A ground-state mean from energy bounds: the transverse-field Ising model on an infinite chain with bonds up to third neighbours

Each site has a spin ½ with Pauli matrices X, Y, Z, and a string is a product of these. H is the sum of h over all shifts of the site numbers. Its ground-state energy is e₀ for each copy of h. Enclose ⟨O⟩ in any ground state that those shifts leave unchanged, for
  (a) h = −4Z₁Z₂ − Z₁Z₃ − 4Z₁Z₄ − 2X₁
    O = X₁
  (b) h = −Z₁Z₂ − Z₁Z₃ − 2Z₁Z₄ − 2X₁
    O = Z₁Z₂ + Z₁Z₃ + Z₁Z₄

Bounds are rounded outwards (lower ones down, upper ones up). Percentages come from the rounded numbers as printed.

(a) For an upper bound, take the uniform mixture with Z₁Z₂ = Z₂Z₃ = 1, repeated every two sites. Only products of the fixed strings have nonzero means, so ⟨Z₁Z₃⟩ = ⟨Z₁Z₄⟩ = ⟨Z₂Z₄⟩ = ⟨Z₂Z₅⟩ = 1, ⟨X₁⟩ = ⟨X₂⟩ = 0. The terms of h and of its shift by 1 give e₀ ≤ [−4 − 1 − 4 − 4 − 1 − 4]/2 = −9.

From here on, consider only states that H's shifts leave unchanged, so that a string and its shifts have the same mean. If K = h + λO has ⟨K⟩ ≥ L in every such state, then in a ground state λ⟨O⟩ is at least L minus the trial energy.

For λ = 2, K = −4Z₁Z₂ − Z₁Z₃ − 4Z₁Z₄. On any set of mutually anticommuting strings P, Σ⟨P⟩² ≤ 1, because the operator Σ⟨P⟩P has the mean Σ⟨P⟩² and squares to that same number. These inequalities can be added with weights. The weighted sets
  4 × {Z₁Z₂}
  1 × {Z₁Z₃}
  4 × {Z₁Z₄}
add up to 4⟨Z₁Z₂⟩² + ⟨Z₁Z₃⟩² + 4⟨Z₁Z₄⟩² ≤ 9. By Cauchy–Schwarz, with each squared coupling divided by its coefficient in that sum,
  ⟨K⟩² ≤ 9·(16/4 + 1 + 16/4) = 81,
so ⟨O⟩ ≥ (−√81 + 9)/2 ≥ 0.000.

For λ = −2, K = −4Z₁Z₂ − Z₁Z₃ − 4Z₁Z₄ − 4X₁. The weighted sets
  4 × {Z₁Z₂, X₁}
  1 × {Z₁Z₃, X₁}
  4 × {Z₁Z₄, X₁}
add up to 4⟨Z₁Z₂⟩² + ⟨Z₁Z₃⟩² + 4⟨Z₁Z₄⟩² + 9⟨X₁⟩² ≤ 9. By Cauchy–Schwarz,
  ⟨K⟩² ≤ 9·(16/4 + 1 + 16/4 + 16/9) = 97,
so ⟨O⟩ ≤ (√97 − 9)/2 ≤ 0.425.

Hence 0.000 ≤ ⟨O⟩ ≤ 0.425, which is 21% of [−1, 1]. Numerically (uncertified, on a ring of 12 sites) ⟨O⟩ ≈ 0.111.

(b) For an upper bound, take these blocks side by side (unnormalized, with Z = 1 on ↑), repeated every two sites:
  7|↑⟩ + |↓⟩ on site 1, with ⟨X₁⟩ = 7/25, ⟨Z₁⟩ = 24/25
  7|↑⟩ + |↓⟩ on site 2, with ⟨X₂⟩ = 7/25, ⟨Z₂⟩ = 24/25
A term's mean is the product of its parts' means in the blocks. The terms of h and of its shift by 1 give e₀ ≤ [−(24/25)·(24/25) − (24/25)·(24/25) − 2·(24/25)·(24/25) − 2·(7/25) − (24/25)·(24/25) − (24/25)·(24/25) − 2·(24/25)·(24/25) − 2·(7/25)]/2 = −4.2464.

For λ = 1/2, K = −(1/2)Z₁Z₂ − (1/2)Z₁Z₃ − (3/2)Z₁Z₄ − 2X₁. The weighted sets
  1 × {Z₁Z₂, X₁}
  1 × {Z₁Z₃, X₁}
  3 × {Z₁Z₄, X₁}
add up to ⟨Z₁Z₂⟩² + ⟨Z₁Z₃⟩² + 3⟨Z₁Z₄⟩² + 5⟨X₁⟩² ≤ 5. By Cauchy–Schwarz,
  ⟨K⟩² ≤ 5·((1/4)/1 + (1/4)/1 + (9/4)/3 + 4/5) = 41/4,
so ⟨O⟩ ≥ (−√(41/4) + 4.2464)/(1/2) ≥ 2.089.

For λ = −3, K = −4Z₁Z₂ − 4Z₁Z₃ − 5Z₁Z₄ − 2X₁. The weighted sets
  4 × {Z₁Z₂, X₁}
  4 × {Z₁Z₃, X₁}
  5 × {Z₁Z₄, X₁}
add up to 4⟨Z₁Z₂⟩² + 4⟨Z₁Z₃⟩² + 5⟨Z₁Z₄⟩² + 13⟨X₁⟩² ≤ 13. By Cauchy–Schwarz,
  ⟨K⟩² ≤ 13·(16/4 + 16/4 + 25/5 + 4/13) = 173,
so ⟨O⟩ ≤ (√173 − 4.2464)/3 ≤ 2.969.

Hence 2.089 ≤ ⟨O⟩ ≤ 2.969, which is 15% of [−3, 3]. Numerically ⟨O⟩ ≈ 2.810.